H₄³⁺ as an even chain, lowest π state: a lower bound from the local energy of a combination of Slater functions

An electron moves around these fixed nuclei, with positions (x, y, z) in bohr:
  1: charge 1 at (0, 0, −3)
  2: charge 1 at (0, 0, −1)
  3: charge 1 at (0, 0, 1)
  4: charge 1 at (0, 0, 3)
E is the lowest level that is odd in x. In atomic units, without the constant repulsion between the nuclei, H = −∇²/2 + V, where V is the sum over the nuclei of −(charge)/(distance from the nucleus). The lowest such state is χ = x times a positive function, as it has no nodes beyond those that its symmetry forces. Since ∇²χ = 0, ∇²(χf) = χΔf, where Δf = ∇²f + 2∇χ·∇f/χ.
A variational calculation with many Gaussians gives E ≈ −0.9997 (computed). The task is to prove a lower bound without a basis set.

Terms that are alike share a coefficient, and are written as sums:
  Σ is over all the nuclei
  Σ_A is over nuclei 1 and 4
  Σ_B is over nuclei 2 and 3
  Σ_K is over the pairs (1, 2) and (4, 3), 2.0 apart
  Σ_L is over the pair (2, 3), 2.0 apart
Inside a sum, a is the electron's distance from the first nucleus and b from the second. So |∇a| = 1 and Δa = 4/a, and c = ∇a·∇b is the cosine of the angle between the directions to the two nuclei. Also r² = x² + y² + z².

For a positive function P, which may have cusps but no kink across a surface, the local energy of φ = χP is
  W = Hφ/φ = V − ΔP/(2P).
For any state ψ of this symmetry, integration by parts gives ⟨ψ|H − W|ψ⟩ = ∫|∇ψ − ψ∇φ/φ|²/2 ≥ 0, so E ≥ inf W (Barta's inequality). If P is a linear combination of fixed functions, W ≥ a given bound is one linear constraint on the coefficients for each point, so the best bound comes from linear programs, and needs no integrals. Only a few constraints are active. Adding a multiple of f to P changes W at the rate ((V − W)f − Δf/2)/P. The sum of these rates, weighted by the active constraints' Lagrange multipliers, is the rate at which the best bound starts to change, so it gives the coefficient's sign. The exception is an f that outgrows P far away, as a negative coefficient would then make P negative. Limits are for ε → 0⁺. Where W diverges, the constraint is that its leading coefficient is not negative, and the rates are those of that coefficient. The rates use the printed coefficients. Multipliers and optimized values are only computed. The multipliers add up to 1, apart from those where W diverges, and negligible ones are left out. “Proved” means that P > 0 and W ≥ the bound were verified for all configurations by interval arithmetic on boxes, with 1/r as a coordinate far away, and with each pole bounded through its coefficient. Proved bounds are rounded down, and the gaps and their percentages come from the bounds and E as printed.

Far away, W tends to −k²/2 if P falls off as exp(−kr), so the bound can only approach E if k ≤ √(−2E) ≈ 1.41. Start with equal orbitals on all the nuclei, P = Σ(exp(−1.3a)). At a nucleus, W has a pole with coefficient 2.6/P minus the charge. For one nucleus of each kind:
  nucleus 1: P ≈ 1.080, coefficient 1.407
  nucleus 2: P ≈ 1.154, coefficient 1.253
No pole is negative, and E ≥ −1.196 is proved, which leaves a gap of 0.20 to the computed E. W is lowest at (1.9, 0, 0), 2.1 from nuclei 2 and 3, which is constraint (1).

Each new term comes from a scan of simple ones, with exponents and constants sized from the variational calculation. Every candidate in turn is added, with all the coefficients roughly optimized, and is set aside if that fails or makes them very large. One of the rest is picked by how close its bound comes to the computed E, with a penalty for a long formula. The other candidates shown are sampled afterwards, favouring those that gain, but leaving out any that beat it or nearly tie. Pairs of the candidates shown are tried too, though some may be skipped. A pair is kept only if it looks clearly better than those tried that include the term picked and have no tiny coefficient. The search also tries dropping a term that it added earlier. These tries are reported only when they are adopted.

Round 1. About 70 candidates are tried for a term βf, including these:
  f = Σ_K(exp(−1.04a − 0.26b)), Δf = Σ_K((−4.16/a − 1.04/b + 0.0676(17 + 8c)) exp(−1.04a − 0.26b)).
  f = Σ_L(exp(−0.65a − 0.65b)/(a + b)), Δf = Σ_L((−2.6/(a(a + b)) − 2.6/(b(a + b)) + 0.845(1 + c)/(a + b) − 4/(a(a + b)²) − 4/(b(a + b)²) + 2.6(1 + c)/(a + b)² + 4(1 + c)/(a + b)³) exp(−0.65a − 0.65b)).
  f = exp(−1.3√(10 + r²)), Δf = (1.69r²/(10 + r²) + 1.3r²/((10 + r²)√(10 + r²)) − 6.5/√(10 + r²)) exp(−1.3√(10 + r²)).
  f = exp(−1.3√(5 + r²)), Δf = (1.69r²/(5 + r²) + 1.3r²/((5 + r²)√(5 + r²)) − 6.5/√(5 + r²)) exp(−1.3√(5 + r²)).
  f = Σ_L(ab exp(−a − b)), Δf = Σ_L((4a/b + 4b/a − 6a − 6b + 2c + 2ab − 2ac − 2bc + 2abc) exp(−a − b)).
  f = z² exp(−1.3√(5 + r²))/(5 + r²), Δf = (2/(5 + r²) − 11.7z²/((5 + r²)√(5 + r²)) − 18z²/(5 + r²)² + 1.69r²z²/(5 + r²)² + 6.5r²z²/((5 + r²)²√(5 + r²)) + 8r²z²/(5 + r²)³) exp(−1.3√(5 + r²)).
With all the coefficients optimized again:
  f | rate at (1) | best β | bound
  Σ_K(exp(−1.04a − 0.26b)) | −0.056 | −0.66 | −1.158
  Σ_L(exp(−0.65a − 0.65b)/(a + b)) | 0.0040 | no gain (meaning under about 1% of what is left to gain)
  exp(−1.3√(10 + r²)) | 0.018 | 5.4 | −1.151
  exp(−1.3√(5 + r²)) | 0.056 | 3.9 | −1.092
  Σ_L(ab exp(−a − b)) | 0.21 | 0.59 | −1.135
  z² exp(−1.3√(5 + r²))/(5 + r²) | −0.018 | −2.1 | −1.159
Keep exp(−1.3√(5 + r²)), so that P = Σ(exp(−1.3a)) + β exp(−1.3√(5 + r²)).
With β = 4, E ≥ −1.092 is proved, which leaves a gap of 0.092.
At the optimum, the active constraint is:
  (1) (1.7, 0, 1.7), 1.8 from nucleus 3: multiplier 1

Round 2. About 70 candidates are tried for a term γf, including these:
  f = Σ_A(a exp(−4a)), Δf = Σ_A((4/a − 24 + 16a) exp(−4a)).
  f = Σ_A(exp(−1.3a)/(2 + a)), Δf = Σ_A((−5.2/(a(2 + a)) + 1.69/(2 + a) − 4/(a(2 + a)²) + 2.6/(2 + a)² + 2/(2 + a)³) exp(−1.3a)).
  f = Σ_K(exp(−1.3b)/(5 + a)), Δf = Σ_K((−5.2/(b(5 + a)) + 1.69/(5 + a) − 4/(a(5 + a)²) + 2.6c/(5 + a)² + 2/(5 + a)³) exp(−1.3b)).
  f = Σ_A(a² exp(−4a)), Δf = Σ_A((10 − 32a + 16a²) exp(−4a)).
  f = Σ_L((a + b) exp(−0.65a − 0.65b)), Δf = Σ_L((4/a − 2.6(a + b)/a + 4/b − 2.6(a + b)/b − 2.6(1 + c) + 0.845(1 + c)(a + b)) exp(−0.65a − 0.65b)). It outgrows P far away, so γ ≥ 0.
With all the coefficients optimized again:
  f | rate at (1) | best γ | bound
  Σ_A(a exp(−4a)) | −0.0059 | −2.2 | −1.082
  Σ_A(exp(−1.3a)/(2 + a)) | −0.015 | −1.1 | −1.075
  Σ_K(exp(−1.3b)/(5 + a)) | 0.0049 | 4.7 | −1.085
  Σ_A(a² exp(−4a)) | −0.0079 | −2.1 | −1.079
  Σ_L((a + b) exp(−0.65a − 0.65b)) | 0.036 | no gain
Keep Σ_A(exp(−1.3a)/(2 + a)), so that P = Σ(exp(−1.3a)) + β exp(−1.3√(5 + r²)) + γ Σ_A(exp(−1.3a)/(2 + a)).
With γ = −1.1 and β = 3, E ≥ −1.077 is proved, which leaves a gap of 0.077.
At the optimum, the active constraints are:
  (1) (1.9, 0, 1.8), 2.1 from nucleus 3: multiplier 1
  (2) (ε, 0, 3), on nucleus 4: the coefficient of 1/ε in W, multiplier 0.0066

Round 3. About 70 candidates are tried for a term δf, including these:
  f = Σ_K(ab exp(−a − b)), Δf = Σ_K((4a/b + 4b/a − 6a − 6b + 2c + 2ab − 2ac − 2bc + 2abc) exp(−a − b)).
  f = Σ_L(ab exp(−a − b)).
  f = Σ_K(exp(−1.3b)/(5 + a)).
  f = Σ_L(b exp(−1.3a) + a exp(−1.3b)), Δf = Σ_L((4/b − 5.2b/a + 1.69b − 2.6c) exp(−1.3a) + (4/a − 5.2a/b + 1.69a − 2.6c) exp(−1.3b)). It outgrows P far away, so δ ≥ 0.
  f = Σ_A(a exp(−1.3a)), Δf = Σ_A((4/a − 7.8 + 1.69a) exp(−1.3a)). It outgrows P far away, so δ ≥ 0.
  f = r² exp(−1.3√(5 + r²)), Δf = (10 + 1.69r⁴/(5 + r²) + 1.3r⁴/((5 + r²)√(5 + r²)) − 11.7r²/√(5 + r²)) exp(−1.3√(5 + r²)). It outgrows P far away, so δ ≥ 0.
  f = Σ_K((a − b)² exp(−0.65a − 0.65b)), Δf = Σ_K((8(a − b)/a − 2.6(a − b)²/a − 8(a − b)/b − 2.6(a − b)²/b + 4(1 − c) + 0.845(1 + c)(a − b)²) exp(−0.65a − 0.65b)).
With all the coefficients optimized again:
  f | rates at (1), (2) | weighted sum | best δ | bound
  Σ_K(ab exp(−a − b)) | 0.15, −0.98 | 0.14 | 0.069 | −1.066
  Σ_L(ab exp(−a − b)) | 0.0093, −0.040 | 0.0090 | 0.21 | −1.073
  Σ_K(exp(−1.3b)/(5 + a)) | 0.00043, −0.020 | 0.00030 | no gain
  Σ_L(b exp(−1.3a) + a exp(−1.3b)) | 0.27, −0.62 | 0.27 | 0.0081 | −1.072
  Σ_A(a exp(−1.3a)) | 0.096, −3.6 | 0.072 | 0.061 | −1.073
  r² exp(−1.3√(5 + r²)) | 0.014, −0.14 | 0.013 | no gain
  Σ_K((a − b)² exp(−0.65a − 0.65b)) | −0.35, 4.3 | −0.32 | −0.022 | −1.068
Keep Σ_K(ab exp(−a − b)), so that P = Σ(exp(−1.3a)) + β exp(−1.3√(5 + r²)) + γ Σ_A(exp(−1.3a)/(2 + a)) + δ Σ_K(ab exp(−a − b)).
With δ = 0.07, γ = −1.1 and β = 3.5, E ≥ −1.067 is proved, which leaves a gap of 0.067.
At the optimum, the active constraints are:
  (1) (0.5, 0, 0), 1.1 from nuclei 2 and 3: multiplier 0.52
  (2) (2, 0, 1.7), 2.1 from nucleus 3: multiplier 0.48
  (3) (ε, 0, 3), on nucleus 4: the coefficient of 1/ε in W, multiplier 0.0071

Round 4. So far k = 1.3. Try other values in P = Σ(exp(−ka)) + β exp(−k√(5 + r²)) + γ Σ_A(exp(−ka)/(2 + a)) + δ Σ_K(ab exp(−a − b)), optimizing the coefficients for each:
  k = 1: −1.203
  k = 1.1: −1.150
  k = 1.2: −1.103
  k = 1.3: −1.066
  k = 1.4: −1.091
So k stays at 1.3.

Round 5. About 60 candidates are tried for a term ηf, including these:
  f = Σ_K(exp(−1.3a − 0.65b)), Δf = Σ_K((−5.2/a − 2.6/b + 0.4225(5 + 4c)) exp(−1.3a − 0.65b)).
  f = Σ_L(ab exp(−2a − 2b)), Δf = Σ_L((4a/b + 4b/a − 12a − 12b + 2c + 8ab − 4ac − 4bc + 8abc) exp(−2a − 2b)).
  f = Σ_L((a − b)² exp(−0.65a − 0.65b)), Δf = Σ_L((8(a − b)/a − 2.6(a − b)²/a − 8(a − b)/b − 2.6(a − b)²/b + 4(1 − c) + 0.845(1 + c)(a − b)²) exp(−0.65a − 0.65b)).
  f = Σ_A(a³ exp(−1.3a)), Δf = Σ_A((18a − 13a² + 1.69a³) exp(−1.3a)). It outgrows P far away, so η ≥ 0.
  f = Σ_B(exp(−4a)), Δf = Σ_B((16 − 16/a) exp(−4a)).
  f = r² exp(−1.3√(5 + r²)). It outgrows P far away, so η ≥ 0.
With all the coefficients optimized again:
  f | rates at (1), (2), (3) | weighted sum | best η | bound
  Σ_K(exp(−1.3a − 0.65b)) | −0.033, −0.015, 0.76 | −0.019 | no gain
  Σ_L(ab exp(−2a − 2b)) | 0.060, −0.0020, −0.000092 | 0.030 | 0.87 | −1.056
  Σ_L((a − b)² exp(−0.65a − 0.65b)) | −1.1, 0.070, −0.15 | −0.54 | −0.036 | −1.057
  Σ_A(a³ exp(−1.3a)) | −1.7, −0.34, −0.17 | −1.0 | no gain
  Σ_B(exp(−4a)) | −0.074, −0.0062, −0.00063 | −0.041 | −0.18 | −1.060
  r² exp(−1.3√(5 + r²)) | −0.35, 0.027, −0.13 | −0.17 | no gain
Keep Σ_L(ab exp(−2a − 2b)), so that P = Σ(exp(−1.3a)) + β exp(−1.3√(5 + r²)) + γ Σ_A(exp(−1.3a)/(2 + a)) + δ Σ_K(ab exp(−a − b)) + η Σ_L(ab exp(−2a − 2b)).
With η = 0.9, δ = 0.3, γ = −0.4 and β = 4.6, E ≥ −1.057 is proved, which leaves a gap of 0.057.
At the optimum, the active constraints are:
  (1) (2.27, 0, 1.33), 2.3 from nucleus 3: multiplier 0.62
  (2) (0.2, 0, 2), 1.0 from nuclei 3 and 4: multiplier 0.24
  (3) (1.1, 0, 0), 1.5 from nuclei 2 and 3: multiplier 0.14

Round 6. The term Σ_A(exp(−1.3a)/(2 + a)) now adds little, as the others alone can reach −1.057.
Drop it, so that P = Σ(exp(−1.3a)) + β exp(−1.3√(5 + r²)) + δ Σ_K(ab exp(−a − b)) + η Σ_L(ab exp(−2a − 2b)).
With η = 1, δ = 0.35 and β = 4.9, E ≥ −1.058 is proved, which leaves a gap of 0.058.
At the optimum, the active constraints are:
  (1) (2.2, 0, 1.3), 2.2 from nucleus 3: multiplier 0.41
  (2) (0.53, 0, 1.92), 1.1 from nucleus 3: multiplier 0.32
  (3) (1.28, 0, 0), 1.6 from nuclei 2 and 3: multiplier 0.27

Round 7. About 60 candidates are tried for a term γf, including these:
  f = Σ_K(exp(−1.3a − 0.65b)).
  f = Σ_K(exp(−0.26a − 1.04b)), Δf = Σ_K((−1.04/a − 4.16/b + 0.0676(17 + 8c)) exp(−0.26a − 1.04b)).
  f = Σ_K(b² exp(−1.3a)), Δf = Σ_K((10 − 5.2b²/a + 1.69b² − 5.2bc) exp(−1.3a)). It outgrows P far away, so γ ≥ 0.
  f = Σ_K((a − b)² exp(−0.65a − 0.65b)).
  f = Σ_L(exp(−0.65a − 0.65b)/(a + b)).
  f = Σ_K((b − a) exp(−1.3b)), Δf = Σ_K((−4/a + 4/b − 5.2(b − a)/b + 2.6(c − 1) + 1.69(b − a)) exp(−1.3b)).
With all the coefficients optimized again:
  f | rates at (1), (2), (3) | weighted sum | best γ | bound
  Σ_K(exp(−1.3a − 0.65b)) | −0.016, 0.26, −0.021 | 0.071 | 0.68 | −1.043
  Σ_K(exp(−0.26a − 1.04b)) | 0.0029, 0.25, −0.053 | 0.067 | 2.5 | −1.026
  Σ_K(b² exp(−1.3a)) | −0.32, −2.2, −0.21 | −0.89 | no gain
  Σ_K((a − b)² exp(−0.65a − 0.65b)) | −0.099, −1.1, 0.13 | −0.36 | −0.091 | −1.035
  Σ_L(exp(−0.65a − 0.65b)/(a + b)) | −0.0094, −0.018, 0.025 | −0.0029 | no gain
  Σ_K((b − a) exp(−1.3b)) | 0.087, 0.77, −0.21 | 0.23 | 0.090 | −1.041
Keep Σ_K(exp(−0.26a − 1.04b)), so that P = Σ(exp(−1.3a)) + β exp(−1.3√(5 + r²)) + δ Σ_K(ab exp(−a − b)) + η Σ_L(ab exp(−2a − 2b)) + γ Σ_K(exp(−0.26a − 1.04b)).
With γ = 3, η = 9, δ = 0.8 and β = 22, E ≥ −1.027 is proved, which leaves a gap of 0.027.

In all, P = Σ(exp(−1.3a)) + 22 exp(−1.3√(5 + r²)) + 0.8 Σ_K(ab exp(−a − b)) + 9 Σ_L(ab exp(−2a − 2b)) + 3 Σ_K(exp(−0.26a − 1.04b))
gives E ≥ −1.027. The gap is 2.7% of the binding energy, −E.